A particle in a wavy disc with the harmonics 1, 5 and 6

A hard wall follows (1.5ρ cos t, ρ sin t), with ρ = 1 + 0.2 cos t + 0.05 cos 5t + 0.05 cos 6t. Bound the lowest eigenvalue λ of the continuum −∇² inside.

Bounds, including those on the sums u and v, are rounded outwards (lower ones down, upper ones up). Percentages come from the printed bounds.

The area is 1.53375π, so Faber–Krahn gives λ ≥ 3.770. In polar coordinates, these two sums solve −∇²ψ = k²ψ exactly, for k = 1.99 and 2.08:

u = J₀(1.99r) + 0.44 J₁(1.99r) cos θ + 0.68 J₂(1.99r) cos 2θ − 0.06 J₃(1.99r) cos 3θ − 0.88 J₄(1.99r) cos 4θ + 2.9 J₅(1.99r) cos 5θ + 6.6 J₆(1.99r) cos 6θ
v = J₀(2.08r) + 0.48 J₁(2.08r) cos θ + 0.63 J₂(2.08r) cos 2θ − 0.1 J₃(2.08r) cos 3θ − 0.9 J₄(2.08r) cos 4θ + 2.8 J₅(2.08r) cos 5θ + 2.3 J₆(2.08r) cos 6θ

Along the part of the wall that symmetry doesn't repeat, with each term rounded to three decimals and left out if that gives zero:

t | r, θ | u on the wall | v on the wall
0° | 1.950, 0.0° | −0.402 − 0.009 + 0.267 − 0.025 − 0.232 + 0.344 + 0.280 = 0.223 | −0.393 − 0.042 + 0.220 − 0.043 − 0.260 + 0.388 + 0.121 = −0.009
15° | 1.775, 10.1° | −0.384 + 0.054 + 0.290 − 0.020 − 0.140 + 0.153 + 0.086 = 0.039 | −0.399 + 0.027 + 0.254 − 0.035 − 0.160 + 0.175 + 0.037 = −0.101
30° | 1.503, 21.1° | −0.257 + 0.141 + 0.245 − 0.008 − 0.012 − 0.032 − 0.044 = 0.033 | −0.300 + 0.130 + 0.227 − 0.015 − 0.014 − 0.038 − 0.019 = −0.029
45° | 1.410, 33.7° | −0.187 + 0.149 + 0.125 + 0.003 + 0.067 − 0.092 − 0.049 = 0.016 | −0.236 + 0.145 + 0.117 + 0.006 + 0.078 − 0.107 − 0.022 = −0.019
60° | 1.346, 49.1° | −0.133 + 0.129 − 0.045 + 0.013 + 0.078 − 0.032 + 0.017 = 0.027 | −0.185 + 0.129 − 0.043 + 0.023 + 0.092 − 0.037 + 0.008 = −0.013
75° | 1.145, 68.1° | 0.067 + 0.089 − 0.201 + 0.010 − 0.002 + 0.035 + 0.011 = 0.009 | 0.012 + 0.094 − 0.195 + 0.018 − 0.002 + 0.041 + 0.005 = −0.027
90° | 0.950, 90.0° | 0.287 − 0.223 − 0.024 − 0.006 = 0.034 | 0.238 − 0.219 − 0.029 − 0.003 = −0.013
105° | 0.937, 111.9° | 0.303 − 0.095 − 0.158 − 0.006 − 0.001 − 0.014 + 0.004 = 0.033 | 0.254 − 0.104 − 0.155 − 0.011 − 0.001 − 0.016 + 0.002 = −0.031
120° | 1.060, 130.9° | 0.162 − 0.163 − 0.037 − 0.007 + 0.035 + 0.011 + 0.004 = 0.005 | 0.108 − 0.175 − 0.036 − 0.014 + 0.041 + 0.013 + 0.002 = −0.061
135° | 1.140, 146.3° | 0.073 − 0.200 + 0.107 − 0.002 + 0.033 + 0.036 − 0.015 = 0.032 | 0.018 − 0.210 + 0.103 − 0.004 + 0.039 + 0.042 − 0.007 = −0.019
150° | 1.142, 158.9° | 0.071 − 0.224 + 0.206 + 0.005 − 0.005 + 0.010 − 0.010 = 0.053 | 0.016 − 0.235 + 0.199 + 0.009 − 0.006 + 0.011 − 0.004 = −0.010
165° | 1.168, 169.9° | 0.042 − 0.232 + 0.267 + 0.010 − 0.039 − 0.026 + 0.009 = 0.031 | −0.013 − 0.243 + 0.258 + 0.018 − 0.046 − 0.031 + 0.004 = −0.053
180° | 1.200, 180.0° | 0.009 − 0.230 + 0.292 + 0.012 − 0.056 − 0.046 + 0.022 = 0.003 | −0.046 − 0.239 + 0.281 + 0.022 − 0.066 − 0.054 + 0.010 = −0.092

A fine grid with a bound on the second derivative proves u ≥ 0.0020 and v ≤ −0.0047 on the whole wall. As v(0) = 1, a nodal domain of v lies inside, so λ ≤ 2.08² = 4.3264. If u were negative somewhere inside, that nodal domain would have the level 1.99², and so by Faber–Krahn an area of at least 1.460π. For r ≤ 0.3, |Jₘ(x)| ≤ (x/2)ᵐ/m! gives u ≥ J₀(0.597) − 0.163 > 0. The remaining area 1.44375π is too small. So u is positive, and by Barta λ ≥ 1.99² = 3.9601. Linear programs for the coefficients, which must leave a margin for the gaps in the grid, give:

highest order | lower | upper | gap/upper | time
0 | 1.52 | none found | – | 0.1 s
1 | 2.21 | 6.41 | 66% | 0.3 s
2 | 3.51 | 4.63 | 24% | 0.4 s
4 | 3.54 | 4.59 | 23% | 0.6 s
7 | 4.01 | 4.24 | 5.4% | 0.9 s
11 | 4.07 | 4.19 | 2.9% | 1.2 s
17 | 4.095 | 4.166 | 1.7% | 1.3 s

The best lower bound, 4.095, beats Faber–Krahn by 8.6%.